Is Seidl's plan optimal for three particles with a Lorentzian repulsion?

On a continuous line, the unit cells from x = 0 to 7 have constant densities ρ = A 0.5, B 0.6, C 0.55, D 0.55, E 0.3, F 0.3, G 0.2. Pairs at distance d repel with w = 12.25/(d² + 12.25). V is the least mean repulsion of any plan, a joint distribution of the 3 positions with density ρ.

Bounds on V are rounded outwards (lower ones down, upper ones up), and percentages come from the printed numbers. Numbers after “at least” are rounded down, and those after “within” up, as is the constant κ.

With ∫xρ = 8.75 and ∫x²ρ = 35.50, the mean d² of a pair is at most (35.50 − 76.56/3) = 9.98, which would need a fixed centre of mass. As w is falling and convex in d², V ≥ 1.653.

The running totals of ρ are 0.5, 1.1, 1.65, 2.2, 2.5, 2.8, 3. Seidl's plan puts particles where they reach t, t + 1 and t + 2, for t uniform in (0, 1), moving linearly through
t | positions | repulsion, at the unrounded positions
0 | 0, 1.83, 3.64 | 2.056
0.1 | 0.2, 2, 3.82 | 2.062
0.2 | 0.4, 2.18, 4 | 2.068
0.5 | 1, 2.73, 5 | 1.941
0.65 | 1.25, 3, 5.5 | 1.866
0.8 | 1.5, 3.27, 6 | 1.795
1 | 1.83, 3.64, 7 | 1.625
Integrating over t gives V ≤ 1.915037. The plan would be optimal if w were convex in d, but w is concave below d ≈ 2.02. The tangent at d = 3.5 stays under w down to 0, and using it on that stretch makes w convex and gives V ≥ 1.838248. The two differ because neighbours come within 1.73.

A plan on cell centres becomes a continuous one, with the same distances, when all particles slide together across their cells. This one gives V ≤ 1.920:
probability | cells | d | repulsion, rounded
0.3 | ACE | 2, 4, 2 | 0.7538 + 0.4336 + 0.7538 = 1.9412
0.2 | ADD | 3, 3, 0 | 0.5765 + 0.5765 + 1.0000 = 2.1530
0.1 | BBF | 0, 4, 4 | 1.0000 + 0.4336 + 0.4336 = 1.8672
0.2 | BCF | 1, 4, 3 | 0.9245 + 0.4336 + 0.5765 = 1.9346
0.05 | BCG | 1, 5, 4 | 0.9245 + 0.3289 + 0.4336 = 1.6870
0.15 | BDG | 2, 5, 3 | 0.7538 + 0.3289 + 0.5765 = 1.6592

For a lower bound, take any plan and round each coordinate up or down at random, independently and without bias, to a mesh of spacing h. That adds a variance of h²/6 on average, so if w″ ≤ κ the repulsion rises by at most κh²/6 for each pair, or κh²/2 in all. Here w″ peaks at d² = 12.25, and κ = 0.0409 suffices. Whatever the plan, each cell's weight goes equally to its ends, giving node occupations m. So for any potential u on the nodes, the rounded plan costs at least the mesh bound, Σmu + min(repulsion − Σu), minimized over all their configurations. For h = 1, with an optimal u rounded:
x = 0, 1, 2, 3, 4, 5, 6, 7: m = 0.25, 0.55, 0.575, 0.55, 0.425, 0.3, 0.25, 0.1; u = 0.374, 0.694, 0.909, 0.915, 0.813, 0.5, 0.218, 0
Rounded down, Σmu is 2.0511 and the minimum is −0.1688, with particles at 2, 2 and 6.

Finer meshes, with upper bounds from sliding plans across cells of side h (the best of which stands for V in gap/V), give
h | nodes | mesh bound | κh²/2, rounded up | V ≥ | V ≤ | gap/V | time
1 | 8 | 1.882 | 0.021 | 1.861 | 1.920 | 3.1% | 0.02 s
1/2 | 15 | 1.8945 | 0.0052 | 1.8893 | 1.9036 | 0.75% | 0.01 s
1/4 | 29 | 1.8971 | 0.0013 | 1.8958 | 1.8993 | 0.18% | 0.02 s
1/8 | 57 | 1.89789 | 0.00032 | 1.89757 | 1.89847 | 0.047% | 0.07 s
1/16 | 113 | 1.898093 | 0.000080 | 1.898013 | 1.898238 | 0.012% | 0.2 s
1/32 | 225 | 1.898145 | 0.000020 | 1.898125 | 1.898184 | 0.0031% | 1 s

In the finest mesh plan, particles can coincide, and the centre of mass has variance 0.20, against 0.45 in Seidl's. A particle's mean distance to its nearest neighbour, by its cell, is (uncertified)
cell | A | B | C | D | E | F | G
Seidl's plan | 1.77 | 1.77 | 1.76 | 1.79 | 2.05 | 2.50 | 3.05
mesh plan | 2.39 | 0.99 | 1.39 | 0.76 | 1.99 | 3.28 | 3.41

The best of these bounds are 1.898125 ≤ V ≤ 1.898184, so Seidl's plan is too high by at least 0.88%. Changing the range in w = s/(d² + s), and taking the better of the mesh h = 1/16 and the bounds from Seidl's plan:
s | V ≥ | V ≤ | Seidl's plan | which is
1 | 0.4659 | 0.4660 | 0.4660 | optimal, as the tangent at d = 1 leaves w unchanged at all its distances
4 | 1.19106 | 1.19129 | 1.19129 | within 0.020%, but not proved optimal
30.25 | 2.3575 | 2.3577 | 2.3952 | too high by at least 1.5%
110.25 | 2.7684 | 2.7686 | 2.7907 | too high by at least 0.79%